Cutting a C₁₁H₁₁ cation with one hexagon into fragments: lower bounds in the Hubbard model

The neutral parent is C₁₁H₁₁, with the SMILES [CH2]C=CC=Cc1ccccc1. Its 11 carbons, numbered in that order, have one π orbital each, and the 11 bonds are 1–2–…–11 and 6–11. The Hamiltonian is H = −t Σ hᵢⱼ + U Σ nᵢ↑nᵢ↓, where hᵢⱼ = Σσ (c†ᵢσ cⱼσ + h.c.) hops along a bond. Here t = 1 and U = 6, so energies are in units of t.

We bound E₀, the lowest energy of this finite lattice model with 10 π electrons, using interacting pieces of at most six atoms.

Bounds are rounded outwards (lower ones down, upper ones up). Gaps and percentages come from the printed numbers.

From above, the best determinant found, which breaks spin symmetry with |n↑ − n↓| up to 0.94, gives −4.515 and a Lanczos vector of spin 0 over 213,444 determinants gives E₀ ≤ −6.180, with a hopping energy of −9.53. For a lower bound, put xᵢ = nᵢ − 1 and qᵢ = xᵢ²/2. Since Σxᵢ = −1, the on-site terms equal 6Σqᵢ − 3, and any multiple μ(Σxᵢ + 1) can be subtracted. If H is cut into pieces, E₀ is at least the sum of their lowest eigenvalues, each taken over all electron numbers N and spins S (Anderson's bound).

Start with the connected triples. Each term is shared equally among those of the 12 pieces that contain it. Here μ = −1.8, which leaves a constant of −1.2. Like pieces share a row.

piece | how many | N, S | energy ≥
−h₁₂ − 0.5h₂₃ + 6q₁ + 3q₂ + 2q₃ + 1.8x₁ + 0.9x₂ + 0.6x₃ | 1 | 3, 1/2 | −0.900
−0.5(h₂₃ + h₃₄) + 3q₂ + 2(q₃ + q₄) + 0.9x₂ + 0.6(x₃ + x₄) | 1 | 3, 1/2 | −0.574
−0.5(h₃₄ + h₄₅) + 2(q₃ + q₄) + 1.5q₅ + 0.6(x₃ + x₄) + 0.45x₅ | 3 | 3, 1/2 | −0.652
−0.5h₄₅ − (1/3)h₅₆ + 2q₄ + 1.5q₅ + q₆ + 0.6x₄ + 0.45x₅ + 0.3x₆ | 3 | 3, 1/2 | −0.570
−(1/3)(h₅₆ + h₆₇) + 1.5(q₅ + q₇) + q₆ + 0.45(x₅ + x₇) + 0.3x₆ | 3 | 3, 1/2 | −0.430
−0.5(h₈₉ + h₉,₁₀) + 2(q₈ + q₉ + q₁₀) + 0.6(x₈ + x₉ + x₁₀) | 1 | 3, 1/2 | −0.619

So E₀ ≥ −1.2 − 0.900 − 0.574 − 3×0.652 − 3×0.570 − 3×0.430 − 0.619 = −8.249. The pieces' ground states disagree: ⟨h₂₃⟩ is 0.58 in {1, 2, 3} but 0.85 in {2, 3, 4} (the symmetry-averaged trial state has 0.67), and ⟨q₃⟩ is 0.027 in {1, 2, 3} but 0.090 in {2, 3, 4} (the trial state has 0.096). Moving a little of a term to the piece where it contributes the higher energy raises the sum.

The next table tunes the shares, then adds a free-electron piece that spans the whole graph (its minimum is −Σ|one-electron levels|), and then lets overlapping pieces trade terms Sᵢ·Sⱼ, xᵢxⱼ and longer hops that cancel in the sum. Each entry has its own tuned μ. A piece that lies inside a larger one is dropped. A linking piece is a bond that those rings miss, with its neighbours if that makes at most six.

pieces | how many | atoms in each | equal | tuned | free piece | trades | gap/hopping energy | seconds
bonds | 11 | 2 | −11.375 | −11.281 | −10.382 | −10.382 | 44% | 0.5
stars (an atom and its neighbours) | 10 | 3–4 | −7.965 | −7.333 | −7.333 | −7.330 | 12% | 1.1
connected triples | 12 | 3 | −8.233 | −7.801 | −7.801 | −7.731 | 16% | 1.6
hexagons with linking pieces | 5 | 4–6 | −7.201 | −6.544 | −6.544 | −6.508 | 3.4% | 6.1
connected sets of four | 14 | 4 | −7.937 | −7.008 | −7.008 | −6.970 | 8.3% | 3.5
bonds with all their neighbours | 10 | 4–5 | −7.747 | −6.936 | −6.936 | −6.872 | 7.3% | 3.2

For the hexagons with linking pieces, the three steps remove 64%, 0% and 4% of the equal shares' gap.

Here is a whole certificate on the hexagons with linking pieces, with the shares from the column “tuned” rounded. Here μ = −1.86, which leaves a constant of −1.14. One piece is left with no terms. A piece's slack is its mean in the trial state less its bound.

piece | copies | N, S | energy ≥ | slack
−(h₁₂ + h₂₃) − 0.51h₃₄ + 6(q₁ + q₂) + 4.57q₃ + 1.56q₄ + 1.86(x₁ + x₂) + 1.39x₃ + 0.63x₄ | 1 | 4, 0 | −1.232 | 0.065
−0.49h₃₄ − 0.77h₄₅ − 0.45h₅₆ + 1.43q₃ + 3.83q₄ + 3.64q₅ + 0.99q₆ + 0.47x₃ + 1.03x₄ + 1.11x₅ + 0.38x₆ | 1 | 3, 1/2 | −0.945 | 0.129
−0.23h₄₅ − 0.55h₅₆ − 0.27(h₆₇ + h₆,₁₁) + 0.61q₄ + 2.36q₅ + 2.44q₆ + 0.56(q₇ + q₁₁) + 0.2x₄ + 0.75x₅ + 0.7x₆ + 0.14(x₇ + x₁₁) | 1 | 4, 0 | −0.690 | 0.108
−0.73(h₆₇ + h₆,₁₁) − (h₇₈ + h₈₉ + h₉,₁₀ + h₁₀,₁₁) + 2.57q₆ + 5.44(q₇ + q₁₁) + 6(q₈ + q₉ + q₁₀) + 0.78x₆ + 1.72(x₇ + x₁₁) + 1.86(x₈ + x₉ + x₁₀) | 1 | 6, 0 | −2.542 | 0.066

So E₀ ≥ −1.14 − 1.232 − 0.945 − 0.690 − 2.542 = −6.549. The slacks add up to 0.368, which is this certificate's gap up to rounding, and 35% of that lies in the piece on {3, 4, 5, 6}. The best entry in the table of all the cuts gives −6.508 ≤ E₀ ≤ −6.180.